Free energy of a lattice gas with plaquette interactions

Each site of the infinite square lattice is empty (0) or occupied (1). Every 2×2 block has Boltzmann weight 1 with no particle, one particle, three particles or four particles; 2 with just an adjacent pair or just a diagonal pair. Bound κ = lim Z^(1/N), where Z sums these weights on a rectangle of N sites with free boundaries. The free energy per site is −kT ln κ.

Bounds are rounded outwards (lower ones down, upper ones up), and the gaps between them come from the printed numbers.

Let λₙ and μₙ be the growth factors of Z per row on an open strip and on a cylinder, with rows of n sites. Building Z column by column instead uses a matrix S that is symmetric, because the weights are mirror symmetric. Rayleigh's principle for S, with half of a strip as trial vector, gives κ^(n−m) ≥ λₙ/λₘ for odd m < n, and tr Sⁿ gives κⁿ ≤ μₙ for even n (Calkin–Wilf).

Each growth factor is the top eigenvalue of a transfer matrix T. Rows equivalent under spatial symmetry or exchanging 0 with 1 form one class. Entry (i, j) sums the weights of all rows of class j that can follow one of class i.

Strip of 1, on 0 alone: λ₁ = 2.
Strip of 2, on 00, 01: T = [3 2; 2 4], so λ₂ = (7 + √17)/2 ≈ 5.5616.
Cylinder of 2, joined both ways round, on 00, 01: T = [5 2; 2 8], so μ₂ = 9.
Strip of 3, on 000, 001, 010: T = [5 6 2; 3 8 4; 2 8 8] has the characteristic factor x³ − 21x² + 90x − 80, so λ₃ ≈ 15.540.
Cylinder of 3, on 000, 001: T = [9 9; 3 20], so μ₃ = (29 + √229)/2 ≈ 22.066.
Strip of 4, on 0000, 0001, 0010, 0011, 0101, 0110: T = [9 10 6 4 2 3; 5 13 8 3 4 6; 3 8 16 6 8 4; 4 6 12 10 4 2; 2 8 16 4 16 8; 3 12 8 2 8 12] maps (26, 32, 39, 31, 50, 39) to (1129, 1385, 1700, 1352, 2168, 1704), so 1385/32 ≤ λ₄ ≤ 1704/39. Numerically, λ₄ ≈ 43.484.
Cylinder of 4, on 0000, 0001, 0011, 0101: T = [17 20 8 2; 5 34 12 8; 4 24 22 8; 2 32 16 32] maps (2, 3, 3, 5) to (128, 188, 186, 308), so 308/5 ≤ μ₄ ≤ 128/2. Numerically, μ₄ ≈ 62.274.
Strip of 5, on 00000, 00001, 00010, 00011, 00100, 00101, 00110, 01001, 01010, 01110: T = [17 18 10 12 5 6 8 6 2 5; 9 23 13 9 3 8 11 12 4 10; 5 13 22 13 6 16 12 16 8 6; 6 9 13 23 8 12 13 8 4 3; 5 6 12 16 20 24 12 8 8 2; 3 8 16 12 12 32 16 16 16 4; 4 11 12 13 6 16 22 16 8 6; 3 12 16 8 4 16 16 32 16 12; 2 8 16 8 8 32 16 32 32 8; 5 20 12 6 2 8 12 24 8 20] maps (22, 27, 33, 26, 32, 40, 32, 40, 51, 33) to (2665, 3264, 3987, 3177, 3862, 4886, 3901, 4898, 6220, 3998), so 3862/32 ≤ λ₅ ≤ 4898/40. Numerically, λ₅ ≈ 121.74.
Cylinder of 6, on 000000, 000001, 000011, 000101, 000111, 001001, 001011, 010101: T = [65 102 60 30 24 15 24 2; 17 119 68 74 29 32 56 8; 10 68 107 64 40 28 70 8; 5 74 64 152 32 56 112 32; 8 58 80 64 78 34 64 8; 5 64 56 112 34 96 112 32; 4 56 70 112 32 56 152 32; 2 48 48 192 24 96 192 128] maps (7, 10, 10, 15, 10, 15, 15, 24) to (3398, 4901, 4842, 7303, 4838, 7143, 7176, 11486), so 7143/15 ≤ μ₆ ≤ 4901/10. Numerically, μ₆ ≈ 482.55.

Each eigenvalue lies between a Rayleigh quotient and the largest ratio (Tv)ᵢ/vᵢ of a positive vector (Collatz–Wielandt), and what follows uses those enclosures unrounded, or the exact values. The table skips some odd n, takes the best m, and gives the least gap so far in ln κ over the estimated entropy, Δ ≈ 0.614 per site.
n | m | κ ≥ | κ ≤ | gap/Δ | time
2 | 1 | 2.7807 | 3.0000 | 12% | <0.01 s
3 | 1 | 2.7874 | – | 12% | <0.01 s
4 | 3 | 2.7982 | 2.8092 | 0.64% | <0.01 s
5 | 3 | 2.7989 | – | 0.60% | <0.01 s
6 | 5 | 2.79992 | 2.80064 | 0.042% | <0.01 s
8 | 7 | 2.800076 | 2.800132 | 0.0033% | <0.01 s
10 | 9 | 2.8000909 | 2.8000954 | 0.00026% | 0.01 s
12 | 11 | 2.80009223 | 2.80009262 | 2.3×10⁻⁵% | 0.04 s
14 | 13 | 2.800092350 | 2.800092386 | 2.1×10⁻⁶% | 0.2 s
16 | 15 | 2.8000923613 | 2.8000923646 | 1.9×10⁻⁷% | 0.7 s

Altogether 1.0296524028 ≤ ln κ ≤ 1.0296524040. With all weights raised to the powers 1 ∓ 0.0001, μ₁₆ gives κ ≤ 2.7999758865 and κ ≤ 2.8002088519. As ln κ is convex in that power, chords to κ ≥ 2.8000923613 bound its slope, the mean log weight per site: 0.415976 ≤ ⟨ln w⟩ ≤ 0.416016. So the entropy has 0.613636 ≤ ln κ − ⟨ln w⟩ ≤ 0.613677.